The ground-state spin of Mn₇ as a sawtooth chain of 3 triangles

Sites 1, 7 are Mn²⁺ (s = 5/2); sites 2…6 are Mn³⁺ (s = 2). H = Σ J Sᵢ·Sⱼ over 9 bonds (model values, cm⁻¹):
J = 20 on 3–5
J = 6 on 1–3, 2–3, 3–4, 4–5, 5–6, 5–7
J = 2 on 1–2, 6–7
Without diagonalizing, which total spin from 0 to 15 has the least energy E(S)? M is the total Sᶻ.

Bounds, including those in the coupled state's steps, are rounded outwards (lower ones down, upper ones up). Differences and the percentage come from the printed bounds.

Lieb–Mattis fails on the loop 1–2–3–1, with its 3 antiferromagnetic bonds. A best collinear state turns 3, 6, 7 down and frustrates 1–2, 4–5, 6–7, for an energy −256 + 2×44 = −168 and |M| = 2.

S(A) sums the spins on the sites A, and a ⊗ b → c gives the sizes of two spins and of their sum. In a coupled state Sᵢ acts as gᵢS(A) (projection theorem), with g = 1 at first. Joining A to B adds the energy K times the product S(A)·S(B), where K = Σ J gᵢgⱼ over the bonds between them:
  Align S(1,2,5) to 13/2: g = 4/13 for s = 2 and 5/13 for s = 5/2, inner bonds 2×5 = 10.
  Align S(3,6,7) to 13/2: g = 4/13 for s = 2 and 5/13 for s = 5/2, inner bonds 2×5 = 10.
  S(1,2,5) with S(3,6,7), 13/2 ⊗ 13/2 → 1: product (2 − 48.75 − 48.75)/2 = −47.75, K = 2×6×(4/13)×(5/13) + 2×6×(4/13)×(4/13) + 20×(4/13)×(4/13) = 752/169, energy < −212.473; g scales by 1/2 and 1/2.
  S(1,2,3,5,6,7) with S₄, 1 ⊗ 2 → 1: product (2 − 2 − 6)/2 = −3, K = 2×6×(2/13) = 24/13, energy −72/13.
So min E ≤ 2×10 − 212.473 − 72/13 < −198.01, with S = 1. A matrix-product state certifies E(3) ≤ −201.57. Any sector with a lower bound above that is out.

Split H − 35M into solvable pieces, whose minima add up to a lower bound. M′ is a piece's own M:
  16 S₃·S₅ is least at 2 ⊗ 2 → 0: 16×(−6) = −96
  2 S₃·S(1,2) − 9M′ is least at 2 ⊗ 9/2 → 7/2: 2×(−7.5) − 9×(7/2) = −46.5; likewise S₅·S(6,7)
  2 S₃·S(1,2,4) − 13M′ is least at 2 ⊗ 13/2 → 11/2: 2×(−9.5) − 13×(11/2) = −90.5; likewise S₅·S(4,6,7)
  S(1,2,3)² − 9M′ is least at spin 7/2: 15.75 − 9×(7/2) = −15.75; likewise S(5,6,7)²
  2 S(3,4,5)² − 4M′ is least at spin 0: 2×0 − 4×0 = 0
Bonds in several pieces get their full J: 3×2 = 6 on 1–3, 2–3; 4 + 2 = 6 on 3–4; 16 + 4 = 20 on 3–5 (and bonds equivalent by symmetry). The pieces' fields total 13 + 2×9 = 31 on 1, 2, 6, 7; 13 + 2×9 + 4 = 35 on 3, 5; 2×13 + 4 = 30 on 4. The field missing on single spins costs at most 2×4×(5/2) + 2×4×2 + 5×2 = 46. Subtract the squares' s(s+1) terms, 77.5. The sum is −96 − 2×46.5 − 2×90.5 − 2×15.75 − 46 − 77.5 = −525, so at M = S, E(S) ≥ −525 + 35S. That reaches −201.57 at S ≈ 9.24, and excludes S ≥ 10.

A moment bound minimizes ⟨H⟩ requiring only ⟨O†O⟩ ≥ 0 for spin polynomials O of a given degree (at degree 3, scalars and vectors on connected sites), and that S² acts as S(S+1) in the moments used. Optimality adds two facts about a sector's lowest state: ⟨[H, Sᵢ·Sⱼ×Sₖ]⟩ = 0, and ⟨[O, [H, O]]⟩ ≥ 0 for O = Σ c Sᵢ·Sⱼ. Certified bounds on E(S) (costs are for S = 3), with a dash where one wasn't run:
S | multiplets | degree 1 (12 moments, <0.1 s) ≥ | degree 2 (135, <0.1 s) ≥ | + optimality (135, 0.1 s) ≥ | + degree 3 (449, 0.4 s) ≥ | trial ≤
0 | 311 | −248.48 | −197.08 | – | – | –
1 | 885 | −253.08 | −200.52 | – | – | −199.96
2 | 1325 | −254.88 | −202.93 | −202.66 | −201.65 | −201.56
3 | 1575 | −255.36 | −202.91 | −202.80 | −201.67 | −201.57
4 | 1624 | −254.54 | −201.80 | −201.68 | −200.49 | −200.39
5 | 1501 | −252.33 | −199.50 | – | – | –
6 | 1260 | −248.57 | −195.79 | – | – | –
7 | 965 | −242.96 | −190.26 | – | – | –
8 | 675 | −235.04 | −181.96 | – | – | –
9 | 430 | −223.99 | −168.80 | – | – | –
The spins not listed are already excluded.

Degree 1 removes none; degree 2 removes S = 0, 1 and 5 to 9; optimality removes none; degree 3 removes S = 4. E(3) is enclosed to 0.1 cm⁻¹ (0.050% of 201.57). The bounds don't decide between S = 2 and 3. The trial energy for S = 2 is level with that for 3 to within rounding, and E(2) is enclosed to 0.09.

Uncertified mean ⟨Sᶻᵢ⟩ at M = S = 3 in the last relaxation (trial state in brackets): 0.42 (0.42) on {1,7}, 0.34 (0.33) on {2,6}, −0.24 (−0.23) on {3,5}, 1.96 (1.96) on {4}.